A moment hierarchy for spins 1 on a polyhedron of 20 triangles, 6 pentagons and 3 hexagons

All 27 sites have spin s = 1. H = Σ J Sᵢ·Sⱼ over 54 bonds:
J = 1 on the path 1–2–…–27, 1–3, 1–7, 1–8, 2–11, 2–24, 3–5, 4–17, 4–27, 5–13, 6–9, 6–13, 7–9, 8–10, 10–12, 11–24, 12–14, 14–16, 15–22, 15–23, 16–18, 17–27, 18–20, 19–21, 19–22, 20–26, 21–26, 23–25, 25–27
It has 7.6×10¹² states and 12 site symmetries. Enclose its ground-state energy E₀.

Bounds are rounded outwards (lower ones down, upper ones up). Gaps and percentages come from the printed bounds.

Luttinger–Tisza. The matrix J has det(x − J) = x²(x + 2)⁹(x + 1)²(x − 1)²(x − 2)³(x − 4)(x² − 2x − 6)(x² − 2x − 2)³. Its lowest eigenvalue is −2 (9-fold), so J + μ ⪰ 0 for μ = 2. Then H + ½Σ μSᵢ² is a sum of squares, and E₀ ≥ −½Σ μ s(s+1) = −½(27×2×2) ≥ −54.000. With s² instead, unentangled states have ⟨H⟩ ≥ −27.000.

Or split H into solvable pieces and their symmetry images, and add up the minima. S(A) sums the spins on the sites A:
  0.5 S(1,2,3)² ≥ 0; likewise S(5,6,13)², S(10,11,12)², S(15,22,23)², S(16,17,18)² and S(25,26,27)²
  0.5 S(1,7,8)² ≥ 0; likewise S(6,7,9)², S(8,9,10)², S(18,19,20)², S(19,21,22)² and S(20,21,26)²
  0.5 S(2,11,24)² ≥ 0; likewise S(3,4,5)², S(4,17,27)², S(12,13,14)², S(14,15,16)² and S(23,24,25)²
Subtract the squares' s(s+1) terms, 27×2 = 54. So E₀ ≥ −54.

Singlets on 1–2, 3–4, 5–13, 6–9, 8–10, 11–24, 12–14, 15–22, 16–18, 17–27, 19–21, 20–26, 23–25 give E₀ ≤ −13×2 = −26.

Matrix-product states of spin 0 keeping 10, 30, 100 and 300 multiplets (43 s) certify E₀ ≤ −37.143, −38.080, −38.311 and −38.347. From below, minimize ⟨H⟩ over moments that obey ⟨O†O⟩ ≥ 0 for O in a growing span of operators, and two commutator conditions that any ground state meets. Quadratics are Sᵢ·Sⱼ, Sᵢ×Sⱼ and the symmetric traceless tensors SᵢᵃSⱼᵇ (also with i = j). Gaps are relative to the best trial energy, −38.347:
  the identity and the 27 spins, which is Luttinger–Tisza with the best μ (39 moments, <0.1 s): E₀ ≥ −54.000, gap 41%
  + quadratics on the 54 bonds (570 moments, 0.3 s): E₀ ≥ −42.592, gap 11%
  + ⟨[H, Sᵢ·Sⱼ×Sₖ]⟩ = 0 on connected sites, where it needs no new moments (570 moments, 0.3 s): no gain at this precision
  + ⟨[O†, [H, O]]⟩ ≥ 0 on bonds (570 moments, 0.7 s): E₀ ≥ −42.047, gap 9.6%
So −1.5573 ≤ E₀/27 ≤ −1.4202. Entanglement gains at least −27 + 38.347 = 11.347, and the enclosure's width, 3.7, is 33% of that.

The quadratics gain 11.408 in reaching −42.592. That bound falls to −43.153 (5% of the gain lost) without Sᵢ·Sⱼ, falls to −51.742 (80% of the gain lost) without Sᵢ×Sⱼ and barely changes without the tensors.

Uncertified mean ⟨Sᵢ·Sⱼ⟩ in the last relaxation (trial state in brackets), for 90 of the 351 pairs:
  distance 1: −0.714 (−0.697) on 12 pairs like 1–2, −0.885 (−0.740) on 12 pairs like 1–7, −0.868 (−0.713) on 6 pairs like 2–3, −0.833 (−0.730) on 6 pairs like 2–11, −0.752 (−0.703) on 12 pairs like 2–24, −0.603 (−0.669) on 6 pairs like 7–8
  distance 2: 0.285 (−0.001) on 12 pairs like 1–4
  distance 3: −0.077 (−0.101) on 12 pairs like 1–12
  distance 4: 0.126 (0.138) on 6 pairs like 1–14
  distance 5: −0.080 (0.026) on 6 pairs like 1–19
The pieces' gap of 41% arises as the trial state's unrounded correlations give 0.5 S(1,2,3)² ≈ 0.89 against 0, 0.5 S(1,7,8)² ≈ 0.85 against 0 and 0.5 S(2,11,24)² ≈ 0.86 against 0.

With ⟨H⟩ at most the trial energy, quadratics and commutators certify that in any ground state ⟨Sᵢ·Sⱼ⟩, averaged over the 6 pairs like 7–8, is in [−0.978, 0.744], which leaves its sign open. Likewise S(S+1) ≤ 59.9, so the total spin is at most 7.